Ground-state energy of soft matter in 6 dimensions with the contact repulsion max(0, 1 − r/1.5)^(3/2)

Identical classical particles lie in 6 dimensions at mean density 1, with the pair energy v(r) = max(0, 1 − r/1.5)^(3/2). They may coincide. Bound e₀, the infimum of the energy per particle e over all periodic configurations, with any cell and any number of particles in it.

Bounds are rounded outwards (lower ones down, upper ones up) after allowing for numerical error, which can move even a round value. Unless stated otherwise, gaps come from the printed bounds, and shares of the gap are rounded so that they add up.

Poisson summation gives, for any smooth and rapidly falling radial h,
e = [ĥ(0) − h(0)]/2 + ½ Σ n (v − h)(r) + ½ Σ m ĥ(k),
where n is the mean number of partners at distance r, m ≥ 0 is the Bragg intensity at |k| > 0 (1 for each reciprocal vector of a lattice), and transforms use exp(−2πik·x). The first term is Cohn and Kumar's bound if h ≤ v and ĥ ≥ 0. Numerically v̂(0) = 4.014, and v̂ dips to −0.027 at k = 1.04, so h = v isn't allowed. The E₆* crystal has its first Bragg shell at 1.290, and putting that at the dip would take (1.290/1.04)⁶ = 3.6 particles per site.

The best trial crystal from a wider scan, and four of its rivals, with each pair on a site costing v(0) = 1. Both v and e use the unrounded r, and e covers all shells, with the tail bounded.
crystal | per site | first three r (n) on other sites | v(r) | e, at most
E₆ | 2 | 1.449 (144), 2.049 (540), 2.509 (1440) | 0.00636, 0, 0 | 0.958
D₆ | 3 | 1.513 (180), 2.14 (756), 2.621 (1632) | 0, 0, 0 | 1.001
E₆ | 3 | 1.55 (216), 2.192 (810), 2.684 (2160) | 0, 0, 0 | 1.001
E₆* | 3 | 1.52 (162), 1.861 (216), 2.403 (1296) | 0, 0, 0 | 1.001
E₆* | 2 | 1.42 (108), 1.74 (144), 2.246 (864) | 0.0122, 0, 0 | 1.161
Thick alternating slabs of two crystals do better: E₆ with 3 per site (volume 0.81 per particle, e ≤ 1.0132) and E₆ with 2 per site (volume 1.18 per particle, e ≤ 0.5450). The lever rule gives them 18/37 and 19/37 of the particles, so e₀ ≤ 0.773.

A certificate of degree 3. With x = 0.8πr² and y = πk²/0.8, the transform takes x, x², x³ times e⁻ˣ to 3 − y, 12 − 8y + y², 60 − 60y + 15y² − y³ times 0.8^(−3) e⁻ʸ. So
h = (0.87 + 0.0524x + 0.119x² − 0.0277x³) e⁻ˣ has
ĥ = 0.8^(−3) (0.7932 + 0.6576y − 0.2965y² + 0.0277y³) e⁻ʸ.
Interval arithmetic proves h ≤ v and ĥ ≥ 0. It's nearly tight at r = 0.28 (v = 0.7335, h = 0.7265), r = 1.5 (v = 0, h = −0.0001306) and k = 1.22 (ĥ = 0.00022). With ĥ(0) = 1.5492 it gives e₀ ≥ 0.33.

Higher degrees, verified in the same way, with the best of five widths. Gaps are relative to the upper bound. The shells (uncertified) are the first with a weight over 0.001 in the relaxed optimum, the cheapest n, m ≥ 0 that obey Poisson's formula to that degree. No configuration need have them.
degree | x/πr² | r (n) | k (m) | lower bound | gap | seconds (for that width)
3 | 0.8 | 0.278 (0.98), 1.498 (204) | 1.217 (98.9) | 0.365 | 53% | 0.04
7 | 0.8 | 0.284 (1.34), 1.498 (186), 2.248 (1310) | 1.156 (78.2), 1.77 (506) | 0.494 | 36% | 0.05
15 | 0.8 | 0.285 (1.4), 1.498 (183), 2.189 (912) | 1.147 (75.6), 1.725 (392) | 0.516 | 33% | 0.07
27 | 1.2 | 0.284 (1.4), 1.498 (183), 2.185 (885) | 1.147 (75.6), 1.722 (386) | 0.517 | 33% | 0.2
41 | 1.5 | 0.284 (1.4), 1.498 (183), 2.185 (883) | 1.147 (75.6), 1.722 (386) | 0.517 | 33% | 0.3
So 0.517 ≤ e₀ ≤ 0.773.

The gap, from unrounded values, shell by shell in the best trial state (within a slab, m is multiplied by its density):
crystal, per site | shell | n or m | share of gap
E₆, 3 | r = 0 | 2 | 24.2%
E₆, 3 | r = 1.496 | 216 | 0.1%
E₆, 3 | k = 1.091 | 66.7 | 7.6%
E₆, 3 | k = 1.337 | 88.9 | 17.2%
E₆, 2 | r = 0 | 1 | 12.7%
E₆, 2 | r = 1.489 | 144 | 2.9%
E₆, 2 | k = 1.097 | 45.8 | 4.3%
E₆, 2 | k = 1.343 | 61 | 12.5%
The density difference between the slabs, which is intensity near k = 0, supplies 13.4%. Farther shells supply 5.1%.

The last h also proves e₀ ≥ 0.954ρ − 0.437 at every density ρ. If no two particles are closer than r₀, h ≤ v is only needed beyond it, and degree 41 gives e ≥ 0.518 for r₀ = 0.3, e ≥ 0.562 for r₀ = 0.5 and e ≥ 0.666 for r₀ = 0.7. That isn't enough to prove that particles must cluster.